A conformal image of the disc, of degree 7

The region is the image of |z| < 1 under f = z + z²/2 + z³/4 + z⁴/8 + z⁵/10 + z⁶/24 + z⁷/28. Bound the lowest eigenvalue λ of the continuum −∇² with a hard wall.

Bounds are rounded outwards (lower ones down, upper ones up). Gaps and percentages come from the printed bounds.

Here f′ = 1 + z + 3z²/4 + z³/2 + z⁴/2 + z⁵/4 + z⁶/4. As (1 − z)f′ = 1 − z²/4 − z³/4 − z⁵/4 − z⁷/4 has a positive real part, f is close-to-convex and so one-to-one (Kaplan). Pulled back to the disc, with z = r exp(iθ), the problem is −∇²ψ = λ|f′|²ψ. The area is π(1 + 1/2 + 3/16 + 1/16 + 1/20 + 1/96 + 1/112) ≤ 1.81935π, so with j = 2.4048255…, Faber–Krahn gives λ ≥ j²/1.81935 ≥ 3.178. The trial state 1 − r² gives λ ≤ 1/(1/6 + 1/24 + 3/320 + 1/480 + 1/840 + 1/5376 + 1/8064) ≤ 4.519. The torsion function solves −∇²w₁ = |f′|² term by term:

source | term of w₁ | ∫source×w₁/π
1 | (1 − r²)/4 | 283/1536
r² | (1 − r⁴)/16 | 0.064461
9r⁴/16 | (1 − r⁶)/64 | 0.018679
r⁶/4 | (1 − r⁸)/256 | 0.005083
r⁸/4 | (1 − r¹⁰)/400 | 0.003440
r¹⁰/16 | (1 − r¹²)/2304 | 0.000621
r¹²/16 | (1 − r¹⁴)/3136 | 0.000470
2r × cos θ | (r − r³)/4 × cos θ | 0.065086
3r³/2 × cos θ | (r − r⁵)/16 × cos θ | 0.025171
3r⁵/4 × cos θ | (r − r⁷)/64 × cos θ | 0.007712
r⁷/2 × cos θ | (r − r⁹)/160 × cos θ | 0.003480
r⁹/4 × cos θ | (r − r¹¹)/480 × cos θ | 0.001258
r¹¹/8 × cos θ | (r − r¹³)/1344 × cos θ | 0.000476
3r²/2 × cos 2θ | (r² − r⁴)/8 × cos 2θ | 101/7680
r⁴ × cos 2θ | (r² − r⁶)/32 × cos 2θ | 0.005383
3r⁶/4 × cos 2θ | (r² − r⁸)/80 × cos 2θ | 0.002737
r⁸/4 × cos 2θ | (r² − r¹⁰)/384 × cos 2θ | 0.000660
r¹⁰/4 × cos 2θ | (r² − r¹²)/560 × cos 2θ | 0.000500
r³ × cos 3θ | (r³ − r⁵)/16 × cos 3θ | 0.003023
r⁵ × cos 3θ | (r³ − r⁷)/40 × cos 3θ | 0.002050
3r⁷/8 × cos 3θ | (r³ − r⁹)/192 × cos 3θ | 0.000556
r⁹/4 × cos 3θ | (r³ − r¹¹)/448 × cos 3θ | 0.000281
r⁴ × cos 4θ | (r⁴ − r⁶)/20 × cos 4θ | 0.001298
r⁶/2 × cos 4θ | (r⁴ − r⁸)/96 × cos 4θ | 0.000468
3r⁸/8 × cos 4θ | (r⁴ − r¹⁰)/224 × cos 4θ | 0.000265
r⁵/2 × cos 5θ | (r⁵ − r⁷)/48 × cos 5θ | 1/4608
r⁷/2 × cos 5θ | (r⁵ − r⁹)/112 × cos 5θ | 0.000164
r⁶/2 × cos 6θ | (r⁶ − r⁸)/56 × cos 6θ | 0.000080

The last column adds up to m₁ ≤ 0.41102. The disc with the same torsional rigidity πm₁ has a lower level (Kohler-Jobin), so λ ≥ j²/√(8m₁) ≥ 3.1892. Iterate −∇²wₙ₊₁ = |f′|²wₙ exactly, with mₙ = ∫|f′|²wₙ/π and m₀ = area/π. Then wₙ has the energy m₂ₙ₋₁/m₂ₙ, an upper bound, and the variance m₂ₙ₋₂/m₂ₙ − (m₂ₙ₋₁/m₂ₙ)². From below, Payne–Rayner's (∫ψ)² ≥ (4π/λ)∫ψ² gives λ²ⁿ⁺¹ ≥ 4/m₂ₙ, and Temple can use λ₂ ≥ 6.35, twice Faber–Krahn's bound (Krahn–Szegő).

n | m₂ₙ₋₁ | m₂ₙ | variance | Payne–Rayner | Temple | upper | Temple's gap/upper | time so far
1 | 0.411016096 | 0.124050048 | 3.69 | 3.1828 | 2.098 | 3.314 | 37% | 4 ms
2 | 0.0386189195 | 0.0120829333 | 0.0511 | 3.1913 | 3.179 | 3.1962 | 0.54% | 30 ms
3 | 0.00378384924 | 0.00118513493 | 0.0017 | 3.1918 | 3.19221 | 3.1927582 | 0.017% | 0.1 s

The best mixtures of the first two, three and four iterates put λ in [3.1855, 3.1932], [3.192615, 3.192635] and [3.192633, 3.192634]. Against the last upper bound, Faber–Krahn is 0.46% too low, and Kohler-Jobin 0.11%.